Frustrating spins 1 on a 9-site fragment of the face-centred cubic lattice

All 9 sites have spin s = 1. H = Σ J Sᵢ·Sⱼ over 14 bonds:
J = 1 on 1–5, 1–6, 2–5, 2–6, 3–4, 4–8, 4–9, 5–8, 5–9, 6–7
J = x on 1–2, 4–5, 5–6, 8–9
As x rises from 0, bound the first point x* at which the ground state's total spin changes.

Bounds are rounded outwards (lower ones down, upper ones up), and the intercepts and slopes of the states' lines are rounded up. Percentages come from the printed bounds.

Write H = A + xB. For x ≤ 0, Lieb–Mattis applies to the sublattices {1,2,3,7,8,9} and {4,5,6}, of spins 6×1 = 6 and 3×1 = 3, so S = 3. Let E be the lowest energy with S = 3, and F that of the other 9 sectors. Certified diagonalization (0.5 s) gives, at x = 0:
S | multiplets | energy ≥ | slope ⟨B⟩ ≤
0 | 232 | −10.941 | 3.161
1 | 603 | −11.647 | 3.359
2 | 750 | −12.247 | 3.525
3 | 672 | −12.761 | 3.687
4 | 468 | −10.365 | 3.771
5 | 258 | −7.520 | 3.636
6 | 111 | −4.096 | 3.640
The 3 sectors left out have energy ≥ −0.128.

Split B into solvable pieces, with S(…) summing spins:
  S₅·S(4,6) ≥ −1×(2 + 1) = −3
  S₁·S₂ ≥ −1×(1 + 1) = −2; likewise S₈·S₉
So B ≥ −3 − 2×2 = −7. By Weyl, F ≥ −12.247 − 7x while E's state at x = 0 gives E ≤ −12.76 + 3.687x, so x* ≥ 0.513/10.687 ≥ 0.0480.

E and F are concave, so they lie above their chords and below their states' lines ⟨A⟩ + x⟨B⟩. The spin holds while one of E's lines is under F's chords, and has changed once one of F's lines is under E's chords. A coarse scan first finds the spin changed at x = 1, so start there.
x = 1: E ≥ −9.263 with line −12.448 + 3.186x, and F ≥ −9.831 (S = 1) with line −3.188 − 6.641x.
  −12.76 + 3.687x minus F's chord is −0.513 at 0 and 0.758 at 1, so x* ≥ 1×0.513/1.271 ≥ 0.40.
  −3.188 − 6.641x minus E's chord is 9.573 at 0 and −0.566 at 1, so x* ≤ 1×9.573/10.139 ≤ 0.95.
x = 0.7: E ≥ −10.258 with line −12.653 + 3.425x, and F ≥ −9.888 (S = 2) with line −12.102 + 3.165x.
  [0, 0.7] is safe: at worst, at 0.7, −10.255 < −9.888.
  −12.653 + 3.425x minus F's chord is −0.3675 at 0.7 and 0.603 at 1, so x* ≥ 0.7 + 0.3×0.3675/0.9705 ≥ 0.81.
x = 0.9: E ≥ −9.586 with line −12.537 + 3.28x, and F ≥ −9.601 (S = 2) with line −10.237 + 0.708x.
  −12.537 + 3.28x minus F's chord is −0.353 at 0.7 and 0.016 at 0.9, so x* ≥ 0.7 + 0.2×0.353/0.369 ≥ 0.8913.
  −10.237 + 0.708x minus E's chord is 0.5166 at 0.7 and −0.0138 at 0.9, so x* ≤ 0.7 + 0.2×0.5166/0.5304 ≤ 0.8948.
x = 0.893: E ≥ −9.609 with line −12.543 + 3.2857x, and F ≥ −9.6058 (S = 2) with line −10.2488 + 0.7202x.
  [0.7, 0.893] is safe: at worst, at 0.893, −9.608 < −9.606.
  −12.543 + 3.2857x minus F's chord is −0.0030699 at 0.893 and 0.01513 at 0.9, so x* ≥ 0.893 + 0.007×0.0030699/0.0181999 ≥ 0.8941.
  −10.2488 + 0.7202x minus E's chord is 0.0033386 at 0.893 and −0.01462 at 0.9, so x* ≤ 0.893 + 0.007×0.0033386/0.0179586 ≤ 0.8944.

So 0.8941 ≤ x* ≤ 0.8944. The width is 0.034% of the lower end, and Weyl's bound reached 5.4% of that end. To first order in x, S = 2 would cross at (−12.247 + 12.761)/(3.687 − 3.525) ≈ 3.17. Classical spins start to cant near 1.00. Further diagonalization finds a ground state with S = 2 at x = 0.897; S = 1 at x = 1, 1.5, 2, 3, 5 and 10.